A particle in a floor plan of seven rectangles

A B · · ·
C D E F G

The columns are 3, 4, 2, 3 and 2 wide, and the rows, from the top, 2 and 2 high. Bound the lowest eigenvalue λ of the continuum −∇² in the lettered region, with ψ = 0 on its walls. Which shared edges matter most to the lower bound?

Bounds are rounded outwards (lower ones down, upper ones up). Gaps, losses and percentages come from the printed bounds.

Enlarging the region lowers λ, so the enclosing 14×4 box gives λ ≥ π²(1/196 + 1/16) ≥ 0.6672. Rounding it into a disc of the same area 42 also lowers it (Faber–Krahn), so λ ≥ 2.4048²π/42 ≥ 0.4325. Along a wall-to-wall chord of length ℓ, the kinetic energy is at least π²/ℓ² per unit probability. Summed over the axis-parallel chords through a point, 1/ℓ² is 1/196 + 1/16 = 53/784 in C and D; 1/49 + 1/16 = 65/784 in A and B; 1/196 + 1/4 = 25/98 in E, F and G. So λ ≥ 53π²/784 ≥ 0.6672.

The inscribed 7×4 rectangle ABCD gives λ ≤ 65π²/784 ≤ 0.8183. A better trial state mixes the normalized ground states of two rectangles, each extended by zero: u₁ on ABCD (7×4, level 0.8183) and u₂ on CDEFG (14×2, level 2.518). Where they overlap, (∫uᵢuⱼ, ∫∇uᵢ·∇uⱼ) is (0.360, 0.241) for u₁u₂. These are rounded to the safe side, and ψ = 25u₁ + u₂ has ∫ψ² ≥ 644 and ∫|∇ψ|² ≤ 526.0055, so λ ≤ 0.8168.

Hersch's method gives each shared edge its own number p, and adds p∫ψ² over that edge to the energy on one side and −p∫ψ² on the other, which changes nothing in total. Each rectangle then separates into intervals with these Robin coefficients at their ends (∞ at walls), and λ is at least the lowest rectangle's level. The table gives each interval's two coefficients and its ground state, with rounded constants and coordinates measured within the rectangle, and adds up the exact levels, each rounded down.

rectangle | x ends: ground state | y ends: ground state | level ≥
A | (∞, −0.146): sin(0.409x) | (0.016, ∞): sin(0.795(2−y)) | 0.1676 + 0.6327 = 0.8003
B | (0.146, ∞): sin(0.468(4−x)) | (−0.035, ∞): sin(0.762(2−y)) | 0.2192 + 0.5813 = 0.8005
C | (∞, −0.104): sin(0.447x) | (∞, −0.016): sin(0.775y) | 0.2002 + 0.6007 = 0.8009
D | (0.104, 1.291): sin(0.386(4−x) + 0.29) | (∞, 0.035): sin(0.807y) | 0.1489 + 0.6513 = 0.8002
E | (−1.291, 1.291): exp(−1.291x) | (∞, ∞): sin(πy/2) | −1.6667 + 2.4674 = 0.8007
F | (−1.291, 1.306): sinh(1.29(3−x) + 2.6) | (∞, ∞): sin(πy/2) | −1.6667 + 2.4674 = 0.8007
G | (−1.306, ∞): sinh(1.29(2−x)) | (∞, ∞): sin(πy/2) | −1.6671 + 2.4674 = 0.8003

Hence λ ≥ 0.8002, set by D. Subdividing tightens this. Each row below uses the optimal p on its grid for the lower bound, and Rayleigh–Ritz with piecewise biquadratic functions for the upper one. Graded parts grow as 1:3:5:… from both ends.

parts per side | numbers p | functions | lower | upper | gap/upper | time
1 | 7 | 15 | 0.8005 | 0.8162 | 1.9% | 5 ms
2 equal | 42 | 85 | 0.8031 | 0.8093 | 0.77% | 9 ms
4 equal | 196 | 393 | 0.8054 | 0.8084 | 0.37% | 20 ms
8 equal | 840 | 1681 | 0.8067 | 0.8081 | 0.17% | 70 ms
8 graded | 840 | 1681 | 0.80738 | 0.80797 | 0.073% | 70 ms
16 graded | 3472 | 6945 | 0.80775 | 0.80793 | 0.022% | 0.3 s

The certificate's 0.8002 closes 95% of the gap between the chords' 0.6672 and the upper bound 0.80793.

The undivided rectangles give 0.8005 with optimal p. Here one edge at a time is held at p = 0, a plain Neumann cut, and the others are re-optimized.

edge | size of its best p | λ ≥ | loss
D–E | 1.29 | 0.7522 | 0.0483
A–B | 0.15 | 0.7904 | 0.0101
C–D | 0.10 | 0.7957 | 0.0048
B–D | 0.03 | 0.7962 | 0.0043
A–C | 0.02 | 0.8003 | 0.0002
E–F | 1.29 | 0.8003 | 0.0002
F–G | 1.31 | 0.8005 | <0.0001